Moment hierarchy for the mixed-field Ising antiferromagnet on the stacked maple-leaf lattice, J = (1, 1, 1, 1), g = 6, h = 1.5

Spins 1/2 with Pauli matrices X, Y, Z sit on the infinite stacked maple-leaf lattice (identical layers directly above each other). Its 3D cell has six sites (A1 to A6), and A4(0,−1,0) is A4 shifted by (0,−1,0) cells. Each cell's 21 bonds form four symmetry classes:
class 1, J₁ = 1: A1–A2, A1–A5, A2–A5, A3–A4, A3–A6, A4–A6 (in a layer, making triangles)
class 2, J₂ = 1: A1–A4(0,−1,0), A2–A6, A3–A5(−1,0,0) (in a layer, making dimers)
class 3, J₃ = 1: A1–A3(1,0,0), A1–A6(0,−1,0), A2–A3, A2–A4(0,−1,0), A4–A5(−1,0,0), A5–A6 (in a layer, making hexagons)
class 4, J₄ = 1: A1–A1(0,0,1), A2–A2(0,0,1), A3–A3(0,0,1), A4–A4(0,0,1), A5–A5(0,0,1), A6–A6(0,0,1) (between layers, making chains)
H = Σ J ZᵢZⱼ − h Σ Xᵢ − g Σ Zᵢ counts each bond once, with g = 6 and h = 1.5. Bound the ground-state energy per site, e.

Bounds and proved ranges are rounded outwards (lower ends down, upper ends up). Gaps and percentages come from the printed numbers.

Let z₁, z₂, z₃, z₄ be the means of ⟨ZZ⟩ over each class, x that of ⟨X⟩ over the sites and m that of ⟨Z⟩ over the sites. Then e = z₁ + 0.5 z₂ + z₃ + z₄ − 1.5 x − 6m. A site's X term anticommutes with its half of its bonds plus its Z term, of norm 9.5. Their squares add, so e ≥ −√(1.5² + 9.5²) ≥ −9.6177.

Any state bounds e from above. These repeat a unit along the given cell vectors, perhaps with commuting or disjoint gates on top, so that interval arithmetic can evaluate them on the infinite lattice.
optimized unit | repeated by | e ≤
24 unentangled spins | (1,2,0) (1,0,1) (0,0,2) | −3.6127
twelve spins with 42 commuting gates exp(−iθSᶻSᶻ), one a bond, in local axes | (1,0,0) (0,1,1) (0,0,2) | −3.6680
one 16-site and one 8-site cluster | (1,2,0) (1,0,1) (0,0,2) | −3.6490
one 16-site and one 8-site cluster joined by four 4-site, two 3-site and one 2-site gate | (1,2,0) (1,0,0) (0,0,2) | −3.6700

The matrix ⟨P†Q⟩ over any list of operators is positive semidefinite in every state. A ground state averaged over symmetries keeps its energy, so entries can be equated under translations and 12 point operations, and many vanish or coincide by spin symmetries and time reversal. Optimizing over the remaining entries, or moments, is a semidefinite program, whose dual certificate is verified in interval arithmetic. The list is centred on A1, with 1 included, and reach is the sum of an operator's sites' distances from the centre, in bonds. For example, with A1, A2, A4(0,−1,0), A3(1,0,0) as sites 0 to 3, the matrix's real part includes
P \ Q | Z₀ | Z₁ | Z₂ | Z₃ | iY₀
Z₀ | 1 | z₁ | z₂ | z₃ | x
Z₁ | z₁ | 1 | z₃ | ⟨Z₁Z₃⟩ | 0
Z₂ | z₂ | z₃ | 1 | ⟨Z₂Z₃⟩ | 0
Z₃ | z₃ | ⟨Z₁Z₃⟩ | ⟨Z₂Z₃⟩ | 1 | 0
iY₀ | x | 0 | 0 | 0 | 1

rung | operators added (how many) | moments | e ≥ | relative gap to −3.6700 | seconds
1 | X, Y, Z to reach 1 (24); H's own bond strings to reach 1 (7) | 103 | −3.8363 | 4.5% | <0.1
2 | H's own bond strings to reach 2 (11) | 138 | −3.8304 | 4.4% | <0.1
3 | other Pauli strings on bonds to reach 2 (88) | 985 | −3.7721 | 2.8% | 0.9
4 | X, Y, Z to reach 2 (87); H's own bond strings to reach 4 (59) | 3479 | −3.7332 | 1.7% | 17

Starting from rung 3's −3.7721, each group of operators is either dropped or extended by one shell, and the extensions' gains were used to choose rung 4:
operators | e ≥ if dropped | next reach (how many) | moments | e ≥ if extended
X, Y, Z | −3.7917 | 2 (87) | 2241 | −3.7347
H's own bond strings | −3.7726 | 3 (45) | 1798 | −3.7497
other Pauli strings on bonds | −3.8304 | not run | – | –
Dropping other Pauli strings on bonds costs most, 0.0583 or 57% of that rung's gap. Of the extensions that were run, that of X, Y, Z gains most, 0.0374 or 37% of that rung's gap.

Rung 4 raises the −9.6177 found by hand to −3.7332, with a separate certificate that isn't printed. So −3.7332 ≤ e ≤ −3.6700, which is 0.0573 to 0.1205 below the unentangled state's −3.6127. Minimizing and maximizing a mean under rung 3 and e ≤ −3.6700 bounds it too.
symmetry-averaged mean | rung 4, uncertified | best trial state | proved range
z₁ | 0.131 | 0.242 | −0.185 to 0.438
z₂ | 0.148 | 0.249 | −0.187 to 0.474
z₃ | 0.108 | 0.223 | not run
z₄ | 0.095 | 0.221 | not run
x | 0.659 | 0.692 | not run
m | 0.525 | 0.574 | 0.350 to 0.694
ZZ on A1–A2(0,0,1) (2 steps) | 0.359 | not run | 0.024 to 0.573
ZZ on A1–A3(1,0,1) (2 steps) | 0.393 | not run | −0.028 to 0.704
ZZ on A1–A4(1,−1,0) (3 steps) | 0.157 | not run | not run
ZZ on A1–A6(0,0,1) (3 steps) | 0.124 | not run | not run
ZZ on A1–A4(1,−1,1) (4 steps) | 0.434 | not run | not run

At other values of g, rung 3 and a state with commuting gates, its repeating unit and angles chosen afresh for each row, give these bounds, beside some of the rung's uncertified means:
g | e ≥ | e ≤ | relative gap | m | ZZ on A1–A2(0,0,1)
0 | −2.4867 | −2.4451 | 1.7% | 0.00 | 0.30
2 | −2.5838 | −2.5171 | 2.6% | 0.11 | 0.31
4 | −2.9886 | −2.8766 | 3.9% | 0.29 | 0.31
8 | −5.1009 | −5.0916 | 0.18% | 0.79 | 0.65
10 | −6.8303 | −6.8298 | 0.0073% | 0.92 | 0.84
14 | −10.6575 | −10.6574 | 0.00094% | 0.98 | 0.96